Lattice gas on the trillium lattice, with V₁, V₂, V₃ and V₄

The infinite trillium lattice has sites (2,1,−1), (0,0,0), (−1,2,1), (1,−1,2), repeated with periods (4,0,0), (0,4,0) and (0,0,4), with metric R² = x² + y² + z². Each site has an occupation n = 0 or 1, and H = Σ V nᵢnⱼ, counting each pair once, with couplings labelled by symmetry class.

class | R² | example | pairs per site
1 | 6 | (2,1,−1) to (0,0,0) | 3
2 | 14 | (0,0,0) to (3,2,1) | 6
3 | 16 | (0,0,0) to (4,0,0) | 3
4 | 22 | (0,0,0) to (−3,3,2) | 3

Bound the least energy per site E₀ at each density θ from 0 to 1/2, for (V₁, V₂, V₃, V₄) = (4, 3, −2, 1), (20, 2, −10, 7) and (4, −2, −1, −1).

With spatial averages θ = ⟨n⟩ and P = ⟨nᵢnⱼ⟩, the energy per site is E = 3V₁P₁ + 6V₂P₂ + 3V₃P₃ + 3V₄P₄. An inequality that holds in every state of a small cluster can be averaged over all the cluster's symmetry images. That makes it a linear constraint on these moments in any configuration, periodic or not. Below, a, b, c, … are the values on a cluster's sites, in order, and brackets give the classes of their pairs. Coexisting domains of two structures attain the chord between their points (θ, E). Kanamori's method proves a chord to be E₀ by writing E minus the chord as a sum of nonnegative terms.

For (4, 3, −2, 1), E = 12P₁ + 18P₂ − 6P₃ + 3P₄. A search of periodic cells suggests these structures, with moments (θ, P₁, P₂, P₃, P₄):
I: the empty lattice; (0, 0, 0, 0, 0); E = 0
II: particles only where x ≡ 3 mod 4 (4-site cell, space group R32); (1/4, 0, 0, 1/4, 0); E = −3/2
III: particles only where z ≡ 0, 1 mod 5 (20-site cell, space group P4₃2₁2); (2/5, 2/15, 1/15, 1/3, 0); E = 4/5
IV: particles only where z ≡ 0 mod 2 (4-site cell, space group C222₁); (1/2, 1/6, 1/6, 1/2, 1/6); E = 5/2

On the triangle a (0,0,0), b (4,0,0), c (3,2,1) [bc in class 1; ac in 2; ab in 3], the integer N = a−b+c has ⟨N⟩ = θ and ⟨N²⟩ = 3θ − 2P₁ + 2P₂ − 2P₃, so N(N−1) ≥ 0 gives L₁ = θ − P₁ + P₂ − P₃ ≥ 0.
Chord I–II is exact, as E + 6θ = 6L₁ + 18P₁ + 12P₂ + 3P₄ ≥ 0.
On the triangle a (1,3,−2), b (0,0,0), c (4,0,0) [ab in 2; bc in 3; ac in 4], (a−b+c)(a−b+c−1) ≥ 0 gives L₂ = θ − P₂ − P₃ + P₄ ≥ 0.
On the tetrahedron a (0,0,0), b (3,2,1), c (1,3,2), d (2,1,3) [bc, bd, cd in 1; ab, ac, ad in 2], N = a+b+c+d has ⟨N⟩ = 4θ and ⟨N²⟩ = 4θ + 6P₁ + 6P₂, so (N−1)(N−2) ≥ 0 gives L₃ = 1 − 4θ + 3P₁ + 3P₂ ≥ 0.
Chord II–III is exact, as E − ((46/3)θ − 16/3) = 4L₁ + 2L₂ + (16/3)L₃ + P₄ ≥ 0.
On (1,−1,−2), (0,0,0), (3,2,1) [ab in 1; bc in 2; ac in 4], (a+b+c−1)(a+b+c−2) ≥ 0 gives L₄ = 1 − 3θ + P₁ + P₂ + P₄ ≥ 0.
Chord III–IV is exact, as E − (17θ − 6) = 4L₁ + 2L₂ + 5L₃ + L₄ ≥ 0.

So at chemical potential μ the ground state has θ = 1/4 for −6 < μ < 46/3 and θ = 2/5 for 46/3 < μ < 17. A linear program at fixed θ also bounds E₀, starting from the range that the one-site moment leaves each term alone (Fréchet's inequalities). The table gives its bound at the θ of II, III and IV as larger clusters are admitted, and the worst gap there, relative to the 17/4 by which IV beats a random arrangement with the same θ, which has E = 27/4.

θ | 1/4 | 2/5 | 1/2 | gap
each term alone (Fréchet) | −3/2 | −12/5 | −3 | 129%
plus L on ≤ 3 sites | −3/2 | −9/5 | −3/2 | 94%
plus L on ≤ 4 sites | −3/2 | 4/5 | 5/2 | 0

For (20, 2, −10, 7), E = 60P₁ + 12P₂ − 30P₃ + 21P₄. The candidates are:
I: θ = 0, E = 0
II: θ = 1/4, E = −15/2
IV: θ = 1/2, E = 1/2

Chord I–II is exact, as E + 30θ = 21L₁ + 9L₂ + 81P₁ + 12P₄ ≥ 0.
On (0,0,0), (4,0,0) [in class 3], L₅ = ⟨b(1−a)⟩ = θ − P₃ ≥ 0.
On the tetrahedron a (−2,1,−1), b (0,0,0), c (−1,2,1), d (1,−1,2) [ab, ac, bc, bd in 1; cd in 2; ad in 4], N = a+b+c+d has ⟨N⟩ = 4θ and ⟨N²⟩ = 4θ + 8P₁ + 2P₂ + 2P₄, so (N−1)(N−2) ≥ 0 gives L₆ = 1 − 4θ + 4P₁ + P₂ + P₄ ≥ 0.
Chord II–IV is exact, as E − (32θ − 31/2) = 2L₁ + (11/2)L₂ + (45/2)L₅ + (31/2)L₆ ≥ 0.
So θ = 1/4 for −30 < μ < 32. At θ = 1/2 the linear program's bound, with Fréchet's inequalities always kept, drops from 1/2 to −3/2 without L₂ and −4 without L₆. No other single L matters there.

For (4, −2, −1, −1), E = 12P₁ − 12P₂ − 3P₃ − 3P₄. The candidates are:
I: θ = 0, E = 0
V: particles only where z ≡ 0 mod 3 (12-site cell, space group P4₁2₁2); (1/3, 0, 1/9, 2/9, 2/9); E = −8/3
VI: vacancies only where z ≡ 0 mod 3 (12-site cell, space group P4₁2₁2); (2/3, 1/3, 4/9, 5/9, 5/9); E = −14/3

On the sites of L₂, (a+b−c)(a+b−c−1) ≥ 0 gives L₇ = θ + P₂ − P₃ − P₄ ≥ 0.
On the sites of L₁, (b+c−a)(b+c−a−1) ≥ 0 gives L₈ = θ + P₁ − P₂ − P₃ ≥ 0.
On a (2,1,−1), b (0,0,0), c (4,0,0), d (1,3,2), e (2,1,3) [ab, ac, de in 1; ad, bd, be, ce in 2; ae, bc in 3; cd in 4], N = a+b+c−d−e has ⟨N⟩ = θ and ⟨N²⟩ = 5θ + 6P₁ − 8P₂ − 2P₄, so N(N−1) ≥ 0 gives L₉ = 2θ + 3P₁ − 4P₂ − P₄ ≥ 0.
Chord I–V is exact, as E + 8θ = (1/2)L₇ + (5/2)L₈ + (5/2)L₉ + 2P₁ ≥ 0.
On (−2,1,−1), (0,0,0), (−1,2,1) [all pairs in class 1], (a+b+c−1)(a+b+c−2) ≥ 0 gives L₁₀ = 1 − 3θ + 3P₁ ≥ 0.
Chord V–VI is exact, as E − (−6θ − 2/3) = (1/2)L₇ + (5/2)L₈ + (5/2)L₉ + (2/3)L₁₀ ≥ 0.
So θ = 1/3 for −8 < μ < −6. At θ = 1/3 the linear program's bound drops from −8/3 to −19/7 without L₇, −77/26 without L₈ and −5 without L₉. No other single L matters there.

The searches whose results were kept took 0.03 s, with candidate clusters and inequalities already listed.